Ising complete graph of seven spins with a mode that stretches one bond and shortens another

With Pauli matrices X, Y, Z, and no cut-off on the quanta, whose energy is the unit,
H = h + a†a + gV(a + a†), g = 0.5,
h = 0.25(X₁ + X₂ + X₃ + X₄ + X₅ + X₆ + X₇) + 0.5(Z₁Z₂ + Z₁Z₃ + Z₁Z₄ + Z₁Z₅ + Z₁Z₆ + Z₁Z₇ + Z₂Z₃ + Z₂Z₄ + Z₂Z₅ + Z₂Z₆ + Z₂Z₇ + Z₃Z₄ + Z₃Z₅ + Z₃Z₆ + Z₃Z₇ + Z₄Z₅ + Z₄Z₆ + Z₄Z₇ + Z₅Z₆ + Z₅Z₇ + Z₆Z₇),
V = −Z₂Z₅ + Z₅Z₇.
Enclose the lowest energy E.

Bounds are rounded outwards (lower ones down, upper ones up). Gaps come from the printed numbers.

h has the lowest level −2.794. With |A|² = A†A, dropping |a + gV|² leaves h − 0.25V² ≥ −3.574, where
V² = 2 − 2Z₂Z₇.
The bound ignores the commutators
C = [h, V] = 0.5i(Y₂Z₅ + Z₂Y₅ − Y₅Z₇ − Z₅Y₇),
D = [V, C] = −X₂ − X₇ − 2X₅ + 2Z₂X₅Z₇,
C†C = 1 + 0.5(X₂X₅ − Y₂Y₇ − Z₂Z₇ + X₅X₇).

Eigenstates have ⟨[H, Va]⟩ = ⟨(C − V)a − gV²⟩ = 0. Adding cg times this and its adjoint turns the square into |a + g(1 − c)V − gcC|², and leaves h − g²[(1 + c²)V² − c(1 − c)D + c²C†C]. Its lowest level, a lower bound on E for any c, is at least −3.496 at c = 0.1, −3.474 at 0.15, −3.465 at 0.2, −3.467 at 0.25 and −3.481 at 0.3 (near the best of eleven values tried, 40 ms in all). For c = 0.2 the operator is
h − 0.26V² + 0.04D − 0.01C†C = −0.53 + 0.25(X₁ + X₃ + X₄ + X₆) + 0.21(X₂ + X₇) + 0.17X₅ + 0.5(Z₁Z₂ + Z₁Z₃ + Z₁Z₄ + Z₁Z₅ + Z₁Z₆ + Z₁Z₇ + Z₂Z₃ + Z₂Z₄ + Z₂Z₅ + Z₂Z₆ + Z₃Z₄ + Z₃Z₅ + Z₃Z₆ + Z₃Z₇ + Z₄Z₅ + Z₄Z₆ + Z₄Z₇ + Z₅Z₆ + Z₅Z₇ + Z₆Z₇) − 0.005(X₂X₅ − Y₂Y₇ + X₅X₇) + 1.025Z₂Z₇ + 0.08Z₂X₅Z₇.

The adiabatic bound works with the coordinate q = (a + a†)/2 instead. The zero-point energy of an oscillator of frequency κ gives a†a ≥ (1 − κ²)q² − (1 − κ)/2, and what is left can be minimized at each q. The lowest level of h + qV is concave in q, so it lies above its chords, and its slope is at most 2 in size. At q = 0, ±0.2, …, ±1.2 it is at least −2.794, −2.909, −3.19, −3.54, −3.913, −4.297, −4.686. With κ = 0.25 the worst piece is −2.352 − 1.945q + 0.9375q² − 0.375, at q ≈ 1.037, so E ≥ −3.736. A finer and wider grid gives −3.736 at κ = 0.25, and a coherent state at q = 0.95 gives E ≤ −3.297.

Ritz gives −3.124 with 1 quantum, −3.273 with 2, −3.3566 with 4 and −3.3635562 with 8. From below, E ≥ x if every 128×128 pivot Fₙ = h + n − x − (n + 1)g²VFₙ₊₁⁻¹V is positive, where a completed square shows Fₙ ≥ n/2 for large n. With that and Ritz at 18 quanta, E is in [−3.3635604, −3.3635603] (0.2 s). Relative to the shift from h's level (≈ 0.570) the gaps are 37% (square), 18% (commutator) and 65% (adiabatic).

uncertified means | h | V² | D | C†C
lowest level at c = 0 | −2.67 | 3.62 | 4.11 | 1.47
at c = 0.2 | −2.65 | 3.66 | 3.87 | 1.43
Ritz state, with ⟨a†a⟩ ≈ 0.73 | −2.47 | 3.71 | 1.80 | 1.62

As g varies, with the lower bounds on the left:
g | square | commutator (c) | adiabatic (κ) | E | coherent state
0.125 | −2.831 | −2.824 (0.25) | −2.844 (0.9) | [−2.815, −2.814] | −2.793
0.25 | −2.954 | −2.925 (0.25) | −3.004 (0.65) | [−2.888, −2.887] | −2.793
0.375 | −3.194 | −3.129 (0.25) | −3.302 (0.4) | [−3.051, −3.050] | −2.915
0.5 | −3.574 | −3.465 (0.2) | −3.736 (0.25) | [−3.364, −3.363] | −3.297
0.75 | −4.758 | −4.599 (0.1) | −4.983 (0.1) | [−4.518, −4.517] | −4.510
1 | −6.476 | −6.321 (0.05) | −6.732 (0.05) | [−6.249, −6.248] | −6.246